Closed-walk bounds for the Γ-matrix Kitaev model on a 3/8-depleted simple cubic lattice, K = (1, 1, 1)

Spins 3/2, each with five anticommuting Hermitian matrices Γ that square to 1, sit on an infinite simple cubic lattice with 3/8 of its sites removed. Its 3D cell has five sites (A1, A2, B1, B2, C), and A2(1,0,0) is A2 shifted by (1,0,0) cells. Each cell's eight bonds form three symmetry classes:
class 1, K₁ = 1: A1–A2, A1–A2(1,0,0), A1–A2(0,1,0), A1–A2(1,1,0) (making sheets)
class 2, K₂ = 1: A1–B1, A2–B2(0,0,1) (making dimers)
class 3, K₃ = 1: B1–C, B2–C (making three-site paths)
A site uses a different Γ for each of its bonds in H = Σ K ΓᵢΓⱼ. Bound the ground-state energy per site, e, without assuming a flux sector.

Bounds are rounded outwards (lower ones down, upper ones up). Gaps come from the printed bounds.

Kitaev's mapping turns H into free Majorana fermions with conserved bond signs uᵢⱼ = −uⱼᵢ = ±1. For the best signs, e = −⟨|ε|⟩/2, averaged over the eigenvalues ε of Mᵢⱼ = iKuᵢⱼ. Row sums show |ε| ≤ 5. The moments μₙ = ⟨εⁿ⟩ count closed walks, and odd loops cancel against their reverses. Let w₁, w₂ be the mean product of iu around these loops, from −1 (π flux) to 1:
w₁: A1–A2(1,0,0)–A1(1,0,0)–A2(1,1,0), two squares a cell
w₂: A1–A2(1,0,0)–A1(1,0,0)–A2(1,1,0)–A1(0,1,0)–A2(0,1,0), four hexagons a cell
With ΣK² = 5 at A1, 2 at B1 and 2 at C,
  μ₂ = 16/5
  μ₄ = 108/5 + (16/5)w₁
  μ₆ = 976/5 + (384/5)w₁ + (48/5)w₂
  μ₈ = 10092/5 + (6784/5)w₁ + 320w₂ + (352/5)v
where −1 ≤ v ≤ 1 averages the 18 further loops a cell that 8 steps can trace.

Cauchy–Schwarz gives e ≥ −√μ₂/2 ≥ −0.8945. An even polynomial that touches t = |ε| from above at 3/2 and 3 uses more:
  8019 + 6075t² − 432t⁴ + 16t⁶ − 13122t = (2t − 3)²(t − 3)²(99 + 36t + 4t²) ≥ 0.
Averaging gives 13122⟨|ε|⟩ ≤ 21251 − (768/5)w₁ + (768/5)w₂, which is at most 107791/5, at w₁ = −1 and w₂ = 1. So e ≥ −107791/131220 > −0.8215.

For a trial sector, take u = 1 along each bond as listed, but −1 on A1–A2(0,1,0) and A1(0,0,1)–A2(1,1,1), repeated by (1,0,0), (0,2,0) and (0,1,1). Then w₁ = −1 and w₂ = 1, and this sector has μ₄ = 92/5 and μ₆ = 128. Hölder's inequality gives e ≤ −√(μ₂³/μ₄)/2 ≤ −0.6672, and polynomials under |ε| of degree 8, 12 and 32 give −0.7387, −0.7575 and −0.7745. An uncertified band sum is −0.7790.

Any even polynomial above |ε| on [0, 5] bounds e from below once every loop is given its worst flux. A linear program picks one of each degree, and Sturm's theorem checks it. The last two columns describe the uncertified optimum, and like the gap they use the loop relations.
degree | loop types | e ≥ | with loop relations | relative gap to −0.7745 | touches at t | w₁, w₂
2 | 0 | −0.8945 | −0.8945 | 15% | 1.8 | –
4 | 1 | −0.8686 | −0.8686 | 12% | 1.7, 5.0 | −1
6 | 2 | −0.8146 | −0.8146 | 5.2% | 1.2, 3.0 | −0.58, 1
8 | 6 | −0.8120 | −0.8082 | 4.4% | 1.1, 2.7, 5.0 | −0.92, 1
10 | 15 | −0.8068 | −0.7994 | 3.2% | 0.9, 2.4, 3.4 | −0.89, 1
12 | 59 | −0.8050 | −0.7966 | 2.9% | 0.9, 2.3, 3.2, 5.0 | −0.89, 1
The 3650 loop relations at degree 12 are among the linear inequalities that follow when two loops' signs fix that of a third.

The best lower bound is the table's entry for degree 12 with loop relations, from a separate polynomial that isn't printed. So −0.7966 ≤ e ≤ −0.7745. The 0.0221 between the bounds is too wide for this energy argument to fix the sign of w₁ or w₂.